Interpolating in the repulsion: masses 2, 1 and ∞ and charges −1, −0.9 and 1.1

In the 3D continuum (ħ = 1), three particles with masses 2, 1 and ∞ and charges −1, −0.9 and 1.1 have
H = p₁²/4 + p₂²/2 + 0.9/r₁₂ − 1.1/r₁₃ − 0.99/r₂₃.
E is the bottom of the spectrum, with particle 3 fixed.

Final and intermediate bounds are rounded outwards (lower ones down, upper ones up), with their coefficients rounded in the safe direction. Gaps come from the printed bounds.

1. Bazley's bound. Without 0.9/r₁₂ the ground state is exp(−2.2r₁₃ − 0.99r₂₃), at −1.21 − 0.49005 = −1.70005, and the next level is 0.3675375 higher. That alone gives E ≥ −1.7001. The bare ground state has ⟨r₁₂⟩ = 3/4.4 + 3/1.98 − (3·2.2² + 7·2.2·0.99 + 3·0.99²)/(2·3.19³) ≤ 1.694, so by Cauchy–Schwarz 0.9/r₁₂ is at least 0.9/1.694 times its projector. That lifts this one state and leaves the next level where it is.
E ≥ −1.70005 + min(0.9/1.694, 0.3675375) ≥ −1.3326. Let E(c) be the energy with c/r₁₂ as the repulsion. The same value −1.3325125 already bounds E(0.623), since 0.3675375·1.694 ≤ 0.623, so the rest of the repulsion has gone unused.

2. A coupling at which nothing binds. Below the threshold, the deeper atom's energy, E(c) would be an eigenvalue (HVZ theorem), with an eigenfunction ψ. Following Lieb, take the inner product of its equation with r₁₃ψ. The p₁² term is positive by Hardy's inequality, particle 2's atom minus E(c) is positive, and particle 1's attraction gives minus its coupling. Adding the same for r₂₃ψ, c⟨(r₁₃ + r₂₃)/r₁₂⟩ is less than the sum of the attractive couplings, and it is at least c by the triangle inequality. At c = 1.1 + 0.99 = 2.09 no eigenvalue can lie below the threshold, so E(2.09) = −1.21.

3. Chords. E(c) is an infimum of linear functions, so it lies above its chords. More is true: after the best dilation a state has √(−⟨H⟩) = (net attraction)/(2√(kinetic energy)), which is linear in c, so their supremum √(−E) is convex and lies below its chords.
On the chord from c = 0 to 2.09, E = E(0.9) gives the far end the weight 0.9/2.09 = 90/209:
E ≥ −(119/209)·1.70005 − (90/209)·1.21 ≥ −1.4891,
E ≥ −((119/209)·√1.70005 + (90/209)·√1.21)² ≥ −1.4789.
On the chord from c = 0.623 to 2.09, E = E(0.9) gives the far end the weight (0.9 − 0.623)/(2.09 − 0.623) = 277/1467:
E ≥ −(1190/1467)·1.3325125 − (277/1467)·1.21 ≥ −1.3094,
E ≥ −((1190/1467)·√1.3325125 + (277/1467)·√1.21)² ≥ −1.3090.

4. A trial state. Any state's mean energy bounds E from above. Put r₁₂ = x + y, r₁₃ = x + z, r₂₃ = y + z, with volume r₁₂r₁₃r₂₃ dx dy dz. For the weight exp(−αx − βy − γz), let Π = αβγ. In units of 1/Π³, the overlap (the integral of 1) is 2(α + β + γ)(αβ + αγ + βγ) − 4Π, and the integral of 1/r₁₂ is 2α²β² + (α + β + γ)Π. By parts, ψ = e^(−F) has ⟨p²⟩ = ⟨∇²F⟩/2. Between two exponentials with exponents a, b and a′, b′ at a particle, its p² gives (a + b)(a′ + b′) − (ab′ + a′b)(1 − cos θ), with θ the angle there, and the integral of 1 − cos θ₁ is 4α²(β + γ). Take ψ = φ + χ/4, with φ = exp(−13r₁₃ − r₂₃) and χ = exp(2r₁₂ − 7r₁₃ − 8r₂₃).
φ² has (α, β, γ) = (26, 2, 28), Π = 1456 and overlap 2·56·836 − 4·1456 = 87808. 1/r₁₂ gives 2·52² + 81536 = 86944, 1/r₁₃ gives 2·728² + 81536 = 1141504 and 1/r₂₃ gives 2·56² + 81536 = 87808.
Then p₁² gives 13·1141504 = 14839552 and p₂² gives 87808. The kinetic energy is (1/4)·14839552 + (1/2)·87808 = 3753792 and the net attraction is −0.9·86944 + 1.1·1141504 + 0.99·87808 = 1264334.72.
φχ has (α, β, γ) = (18, 7, 29), Π = 3654 and overlap 2·54·851 − 4·3654 = 77292. 1/r₁₂ gives 2·126² + 197316 = 229068, 1/r₁₃ gives 2·522² + 197316 = 742284 and 1/r₂₃ gives 2·203² + 197316 = 279734. The three 1 − cos θ give 46656, 9212 and 84100.
Then p₁² gives 65·77292 + 26·46656 = 6237036 and p₂² gives 6·77292 + 2·9212 = 482176. The kinetic energy is (1/4)·6237036 + (1/2)·482176 = 1800347 and the net attraction is −0.9·229068 + 1.1·742284 + 0.99·279734 = 887287.86.
χ² has (α, β, γ) = (10, 12, 30), Π = 3600 and overlap 2·52·780 − 4·3600 = 66720. 1/r₁₂ gives 2·120² + 187200 = 216000, 1/r₁₃ gives 2·300² + 187200 = 367200 and 1/r₂₃ gives 2·360² + 187200 = 446400.
Then p₁² gives −2·216000 + 7·367200 = 2138400 and p₂² gives −2·216000 + 8·446400 = 3139200. The kinetic energy is (1/4)·2138400 + (1/2)·3139200 = 2104200 and the net attraction is −0.9·216000 + 1.1·367200 + 0.99·446400 = 651456.
Relative to φ², the other two have the weights (1/2)·(104/261)³ ≈ 0.03163359 and (1/16)·(91/225)³ ≈ 0.004134820. The sums are about 90528.90 for the norm, 3819444 for the kinetic energy and 1295096 for the attraction.
Multiplying the exponents by λ gives ⟨H⟩ ≤ 42.1904λ² − 14.3058λ. At λ ≈ 0.1695, E ≤ −14.3058²/(4·42.1904) ≤ −1.2126.

Result: −1.3090 ≤ E ≤ −1.2126. Relative to the threshold's magnitude, 1.21, the gaps are 40.3% (no repulsion), 9.9% (Bazley), 22.9% (chord from 0), 22.0% (its square-root form), 8.0% (chord from 0.623) and 8.0% (square-root chord from 0.623). A large basis gives −1.2151 (uncertified), 0.0939 above the lower bound and 0.0025 below the upper. The last particle's binding energy is between 0.0026 and 0.099.